The second electron miniband of a nonpolar GaN/AlGaN superlattice with three layers in 7.7 nm

At zero in-plane momentum, an electron's envelope u(z) has H = −(d/dz) p (d/dz) + V, with p = (38.1/m) meV nm² for a relative mass m. These model layers repeat without end:

layer | material | d (nm) | V (meV) | m
1 | Al0.25Ga0.75N | 1.5 | 400 | 0.23
2 | GaN | 5 | 0 | 0.2
3 | Al0.1Ga0.9N | 1.2 | 160 | 0.21

Enclose miniband 2 for all Bloch vectors, in meV.

All bounds are rounded outwards (lower ones down, upper ones up). Widths, gaps and percentages come from the printed bounds.

A free (Neumann) cut lets u jump, so it can only lower the levels. A hard (Dirichlet) one forces u = 0, and can only raise them. Neither leaves any dependence on the Bloch vector. Cutting all three interfaces leaves boxes with levels V + p(jπ/d)², from j = 0 if free and j = 1 if hard. Here p ≈ 165.7, 190.5, 181.4 and pπ²/d² ≈ 727, 75.2, 1243. Rounded outwards, the free levels start 0, 75, 160 and the hard ones 76, 301, 677.

Each level is certified by a count. A layer's solution with end values u and w gives ⟨H − E⟩ = a(u² + w²) − 2buw, where q = √(|E − V|/p), a = pq cot qd and b = pq/sin qd (hyperbolic if E < V). Adding these forms gives an exact Schur complement, a cyclic matrix in which neighbouring interfaces couple by −b (the last by +b if u is antiperiodic). So the levels below E number Σ ⌊qd/π⌋, over layers with E > V, plus that matrix's negative pivots (Wittrick–Williams).

By Floquet theory the bottom of miniband 2 is the second antiperiodic level. At E = 145.7, with p and q unrounded in the later columns:

layer | E − V | q | qd | a | b
1 | −254.3 | 1.2390 | 1.859 | 215.471 | 65.591
2 | 145.7 | 0.8745 | 4.373 | 58.870 | −176.696
3 | −14.3 | 0.2807 | 0.337 | 156.868 | 148.368

From the interface before layer 1, the diagonal is 372.339, 274.341, 215.738 and the corner entry 148.368. These rounded entries have pivots 372, 263, 0.060, of the same signs as the exact ones, so the count is 1 + 0 = 1 and the bottom is above 145.7.

The top of miniband 2 is the second periodic level. At E = 162.6:

layer | E − V | q | qd | a | b
1 | −237.4 | 1.1971 | 1.796 | 209.55 | 67.71
2 | 162.6 | 0.9239 | 4.619 | 16.42 | −176.76
3 | 2.6 | 0.1197 | 0.144 | 150.15 | 151.71

From the interface before layer 1, the diagonal is 359.70, 225.97, 166.57 and the corner entry −151.71. These rounded entries have pivots 360, 213, −0.42, of the same signs as the exact ones, so the count is 1 + 1 = 2 and the top is below 162.6.

Bisecting on the same count gives the levels for each choice of cut:

cut at | bottom ≥ | top ≤ | excess over the last row's width | time
every interface | 75 | 301 | 1245% | –
middle of layer 1 only | 144.5 | 164.1 | 17% | 49 ms on average
middle of layer 2 only | 44 | 176 | 686% | –
middle of layer 3 only | 131.5 | 186.1 | 225% | –
no cut | 145.71 | 162.51 | – | 38 ms

The free cut in layer 1 loses about 1.2 at the bottom. Adding γu² just after it and subtracting γu² just before it changes nothing in the uncut crystal, but makes the bound 145.43 at γ = 26, 145.71 at γ = 51 and 144.30 at γ = 100 meV nm. These γ are chosen from the uncut crystal's edge state, as about half, once and twice its p(du/dz)/u ≈ 51.1 there.

With no cut, the bottom is also at most 145.72 and the top at least 162.50, so the width lies in [16.78, 16.80]. Miniband 1 ends in [41.52, 41.53], so the gap below lies in [104.18, 104.20]. Miniband 3 starts in [291.04, 291.05], so the gap above lies in [128.53, 128.55].